Valence bonds for a Heisenberg magnet on a tree of six sites

Site i has spin sᵢ and spin vector Sᵢ (ħ = 1). Enclose the lowest level E₀ of total spin 0, for
  (a) H = 4S₁·S₂ + S₂·S₃ + S₃·S₄ + S₃·S₅ + 4S₅·S₆, with all spins 1/2
  (b) H = 2S₁·S₂ + S₂·S₃ + 2S₃·S₄ + S₃·S₅ + 2S₅·S₆, with all spins 1/2
  (c) H = 2S₁·S₂ + 5S₂·S₃ + 5S₃·S₄ + 5S₃·S₅ + 2S₅·S₆, with all spins 1/2

Bounds, including those on percentages, are rounded outwards (lower ones down, upper ones up). Percentages come from the rounded numbers as printed.

(a) Let (i j) be the singlet ↑ᵢ↓ⱼ − ↓ᵢ↑ⱼ. A basis is a = (1 2)(3 4)(5 6), b = (1 6)(2 3)(4 5), c = (1 2)(3 6)(4 5), d = (1 4)(2 3)(5 6), e = (1 6)(2 5)(3 4). The operator Tᵢⱼ = ½ − 2Sᵢ·Sⱼ is 1 minus the swap, and crossed bonds reduce by (1 3)(2 4) = (1 2)(3 4) + (1 4)(2 3). It turns a, b, c, d, e into
  T₁₂: 2a, −c, 2c, −a, −a
  T₂₃: −d, 2b, −b, 2d, −b
  T₃₄: 2a, −e, −a, −a, 2e
  T₃₅: a + c, b + e, a + c, −a − b − c − e, b + e
  T₅₆: 2a, −d, −a, 2d, −a
Here H = 11/4 + K/2 with K = −4T₁₂ − T₂₃ − T₃₄ − T₃₅ − 4T₅₆, and
  Ka = −19a − c + d
  Kb = −3b + 4c + 4d
  Kc = 4a + b − 9c
  Kd = 6a + b + c − 10d + e
  Ke = 8a − 3e

The characteristic polynomial is x⁵ + 44x⁴ + 678x³ + 4464x² + 11897x + 10564 = (x² + 12x + 19)(x³ + 32x² + 275x + 556). At x = −19.17 − u, x³ + 32x² + 275x + 556 is −(u³ + 25.51u² + 150.5867u + 0.867…), which has no zero for u ≥ 0, and at x = −19.16 it has the other sign, about 0.64. The factor x² + 12x + 19 first vanishes at −6 − √17 ≈ −10.12. So the lowest root lies between −19.17 and −19.16. Hence −6.835 ≤ E₀ ≤ −6.83. The best single pairing, (1 2)(3 4)(5 6), has −27/4, so resonance supplies between 1.1% and 1.3% of E₀.

(b) Here H = 2 + K/2 with K = −2T₁₂ − T₂₃ − 2T₃₄ − T₃₅ − 2T₅₆, and
  Ka = −13a − c + d
  Kb = −3b + 2c + 2d + e
  Kc = 3a + b − 5c
  Kd = 5a + b + c − 6d + e
  Ke = 4a − 5e

The characteristic polynomial is x⁵ + 32x⁴ + 374x³ + 2008x² + 4889x + 4136 = (x² + 8x + 11)(x³ + 24x² + 171x + 376). At x = −13.21 − u, x³ + 24x² + 171x + 376 is −(u³ + 15.63u² + 60.4323u + 0.0107…), and at x = −13.2 it is 0.592. The factor x² + 8x + 11 first vanishes at −4 − √5 ≈ −6.24. So the lowest root lies between −13.21 and −13.2. Hence −4.605 ≤ E₀ ≤ −4.6. The best single pairing, (1 2)(3 4)(5 6), has −9/2, so resonance supplies between 2.1% and 2.3% of E₀.

(c) Here H = 19/4 + K/2 with K = −2T₁₂ − 5T₂₃ − 5T₃₄ − 5T₃₅ − 2T₅₆, and
  Ka = −23a − 5c + 5d
  Kb = −15b + 2c + 2d
  Kc = 2a + 5b − 9c
  Kd = 12a + 5b + 5c − 14d + 5e
  Ke = 4a − 15e

The characteristic polynomial is x⁵ + 76x⁴ + 2190x³ + 29808x² + 190625x + 457700 = (x² + 24x + 115)(x³ + 52x² + 827x + 3980). At x = −26.34 − u, x³ + 52x² + 827x + 3980 is −(u³ + 27.02u² + 169.0268u + 0.384…), and at x = −26.33 it is about 1.30. The factor x² + 24x + 115 first vanishes at −12 − √29 ≈ −17.39. So the lowest root lies between −26.34 and −26.33. Hence −8.42 ≤ E₀ ≤ −8.415. The best single pairing, (1 2)(3 4)(5 6), has −27/4, so resonance supplies between 19% and 20% of E₀.